Ising triangular-lattice fragment of seven spins with a mode that reaches three spins

With Pauli matrices X, Y, Z, and no cut-off on the quanta, whose energy is the unit,
H = h + a†a + gV(a + a†), g = 0.6,
h = 0.5(X₁ + X₂ + X₃ + X₄ + X₅ + X₆ + X₇) + 0.5(Z₁Z₂ + Z₂Z₃ + Z₂Z₆ + Z₃Z₄ + Z₃Z₆ + Z₃Z₇ + Z₄Z₅ + Z₄Z₆),
V = Z₂ + Z₃ + Z₅.
Enclose the lowest energy E.

Bounds are rounded outwards (lower ones down, upper ones up). Gaps come from the printed numbers.

h has the lowest level −4.344. With |A|² = A†A, dropping |a + gV|² leaves h − 0.36V² ≥ −6.293, where
V² = 3 + 2(Z₂Z₃ + Z₂Z₅ + Z₃Z₅).
The bound ignores the commutators
C = [h, V] = −i(Y₂ + Y₃ + Y₅),
D = [V, C] = −2(X₂ + X₃ + X₅),
C†C = 3 + 2(Y₂Y₃ + Y₂Y₅ + Y₃Y₅).

Eigenstates have ⟨[H, Va]⟩ = ⟨(C − V)a − gV²⟩ = 0. Adding cg times this and its adjoint turns the square into |a + g(1 − c)V − gcC|², and leaves h − g²[(1 + c²)V² − c(1 − c)D + c²C†C]. Its lowest level, a lower bound on E for any c, is at least −6.280 at c = 0.02, −6.275 at 0.03, −6.268 at 0.05, −6.270 at 0.1 and −6.297 at 0.15 (near the best of eleven values tried, 60 ms in all). For c = 0.05 the operator is
h − 0.3609V² + 0.0171D − 0.0009C†C = −1.0854 + 0.5(X₁ + X₄ + X₆ + X₇) + 0.4658(X₂ + X₃ + X₅) + 0.5(Z₁Z₂ + Z₂Z₆ + Z₃Z₄ + Z₃Z₆ + Z₃Z₇ + Z₄Z₅ + Z₄Z₆) − 0.0018(Y₂Y₃ + Y₂Y₅ + Y₃Y₅) − 0.2218Z₂Z₃ − 0.7218(Z₂Z₅ + Z₃Z₅).

The adiabatic bound works with the coordinate q = (a + a†)/2 instead. The zero-point energy of an oscillator of frequency κ gives a†a ≥ (1 − κ²)q² − (1 − κ)/2, and what is left can be minimized at each q. The lowest level of h + 1.2qV is concave in q, so it lies above its chords, and its slope is at most 3.6 in size. At q = 0, ±0.4, …, ±2.4 it is at least −4.345, −4.833, −5.994, −7.341, −8.733, −10.143, −11.562. With κ = 0.1 the worst piece is −3.093 − 3.525q + 0.99q² − 0.45, at q ≈ 1.780, so E ≥ −6.681. A finer and wider grid gives −6.679 at κ = 0.1, and a coherent state at q = 1.8 gives E ≤ −6.195.

Ritz gives −4.776 with 1 quantum, −5.250 with 2, −5.867 with 4, −6.189 with 8 and −6.2076612 with 16. From below, E ≥ x if every 128×128 pivot Fₙ = h + n − x − (n + 1)g²VFₙ₊₁⁻¹V is positive, where a completed square shows Fₙ ≥ n/2 for large n. With that and Ritz at 28 quanta, E is in [−6.2076618, −6.2076617] (0.5 s). Relative to the shift from h's level (≈ 1.86) the gaps are 4.6% (square), 3.2% (commutator) and 25% (adiabatic).

uncertified means | h | V² | D | C†C
lowest level at c = 0 | −3.31 | 8.27 | 2.08 | 2.40
at c = 0.05 | −3.27 | 8.38 | 1.91 | 2.45
Ritz state, with ⟨a†a⟩ ≈ 3.1 | −3.12 | 8.68 | 1.30 | 3.00

As g varies, with the lower bounds on the left:
g | square | commutator (c) | adiabatic (κ) | E | coherent state
0.15 | −4.390 | −4.379 (0.25) | −4.408 (0.88) | [−4.368, −4.367] | −4.344
0.3 | −4.565 | −4.520 (0.2) | −4.612 (0.55) | [−4.466, −4.465] | −4.344
0.45 | −5.099 | −5.047 (0.15) | −5.347 (0.15) | [−4.939, −4.938] | −4.885
0.6 | −6.293 | −6.268 (0.05) | −6.679 (0.1) | [−6.208, −6.207] | −6.195
0.9 | −10.205 | −10.194 (0.03) | −10.661 (0.05) | [−10.170, −10.169] | −10.167
1.2 | −15.829 | −15.822 (0.02) | −16.308 (0) | [−15.808, −15.807] | −15.798